Ge–H stretches of ethylgermane with 3 quanta

In ethylgermane (SMILES C[CH2][GeH3]), take 3 Ge–H bonds that share their Ge atom, namely those of the GeH₃ group, and no other motion. With Δrᵢ a bond's extension and Morse parameters a = (1.44, 1.45, 1.45) Å⁻¹, let xᵢ = aᵢΔrᵢ ∈ ℝ, pᵢ = −i∂/∂xᵢ and yᵢ = 1 − exp(−xᵢ). Masses, angles and B3LYP/def2-SVP force constants, rounded, give in cm⁻¹

H = 35.2p₁² + 35.6(p₂² + p₃²) − 0.3(p₁p₂ + p₁p₃ + p₂p₃) + 32000y₁² + 31400(y₂² + y₃²) + 190(y₁y₂ + y₁y₃) + 210y₂y₃.

With eigenvalues E₀ ≤ E₁ ≤ … counted by multiplicity, enclose the cluster E₁₀ to E₁₉, in which the bonds share 3 quanta. All claims are about this model, not about experiment.

Bounds, including derived ones and the highest Ritz value, are rounded outwards (lower ones down, upper ones up), and the fraction paid for each cross term is rounded up. Percentages come from the printed numbers.

Uncoupled, the Morse levels are 2122.640(v + ½) − 35.2(v + ½)² for bond 1 and 2114.559(v + ½) − 35.6(v + ½)² for bonds 2, 3. In products of those states the cluster's diagonal energies are 9095.6 for |300⟩; 9228.0 for |210⟩, |201⟩; 9218.3 for |120⟩, |102⟩; 9289.7 for |111⟩; 9066.6 for |030⟩, |003⟩; 9209.5 for |021⟩, |012⟩. Moving one quantum gives elements such as ⟨300|H|210⟩ = −2.0, ⟨210|H|201⟩ = −0.9, ⟨210|H|120⟩ = −2.4, ⟨210|H|111⟩ = −1.7 and ⟨120|H|111⟩ = −1.2; for harmonic bonds 1 and 2 with a single quantum it would be −0.15·29.92 + 95/29.92 = −1.3, where 29.92 is the geometric mean of √(32000/35.2) and √(31400/35.6). The eigenvalues of this block are the usual local-mode estimate, and are not bounds.

To count levels, pay for each cross term out of its two squares (2|ab| ≤ a² + b²). That leaves 0.99 of the pᵢ² terms and (0.994, 0.993, 0.993) of the yᵢ² terms, so H is at least a sum of Morse oscillators with levels 2105.654(v + ½) − 34.848(v + ½)² for bond 1 and 2096.583(v + ½) − 35.244(v + ½)² for bonds 2, 3. It gives E₁₀ ≥ 8989.8, which is 76.6 too low. But it has just 20 states with at most 3 quanta, and the lowest of the others, |004⟩, proves E₂₀ ≥ 10804.5.

That is 1515 above the highest Ritz value in those 20 products, 9289.98, so Temple's inequality, with that Ritz vector's variance, gives E₁₉ ≥ 9289.53. For the other levels it would divide by spacings inside the cluster. Lehmann's method needs only the outer gap: if (H − λ)(H − 10804.5) is negative on a j-dimensional space, then E_(20−j) > λ. The table gives the distance between Lehmann's and Ritz's bounds before rounding (but with their floating-point margins), for three levels and for the widest in the cluster, which is also given relative to the cluster's spread of 223.

quanta in the basis | functions | E₀ | E₁₀ | E₁₉ | widest | widest/spread | time
≤ 3 | 20 | 0.00010 | 0.30 | 0.43 | 0.50 | 0.22% | 50 ms
≤ 5 | 56 | 7.9×10⁻⁷ | 0.033 | 0.042 | 0.059 | 0.026% | 90 ms
≤ 7 | 120 | 1.4×10⁻⁷ | 0.00047 | 0.00040 | 0.00062 | 0.00028% | 200 ms
≤ 9 | 220 | 1.8×10⁻⁷ | 1.1×10⁻⁵ | 5.8×10⁻⁶ | 1.1×10⁻⁵ | 4.9×10⁻⁶% | 800 ms

The best enclosures are 3149.40168 ≤ E₀ ≤ 3149.40169 and the following. The last column is the Ritz state's weight on products with all quanta in one bond, uncertified.

level | enclosure | block's eigenvalue | which is | weight
E₁₀ | [9066.42050, 9066.42053] | 9066.552 | too high | 1.00
E₁₁ | [9066.42599, 9066.42601] | 9066.557 | too high | 1.00
E₁₂ | [9095.40889, 9095.40891] | 9095.537 | too high | 1.00
E₁₃ | [9207.43913, 9207.43915] | 9207.601 | too high | 0.0002
E₁₄ | [9210.82175, 9210.82177] | 9210.931 | too high | 0.0001
E₁₅ | [9217.64712, 9217.64714] | 9217.789 | too high | 0.0002
E₁₆ | [9217.90895, 9217.90897] | 9218.043 | too high | 0.0001
E₁₇ | [9227.55324, 9227.55326] | 9227.680 | too high | 0.0005
E₁₈ | [9229.24013, 9229.24014] | 9229.344 | too high | 5×10⁻⁶
E₁₉ | [9289.80310, 9289.80312] | 9289.928 | too high | 5×10⁻⁷

The same calculation encloses the lower clusters. The lowest 3 levels of a cluster span [10.388, 10.389] with 1 quantum, [18.551, 18.552] with 2 and [28.988, 28.989] with 3. So for these Ge–H bonds the span provably grows from 1 to 3 quanta.

Gaps and ratios use the printed bounds unless stated. Intermediate decimals and uncertified values are each rounded from full precision.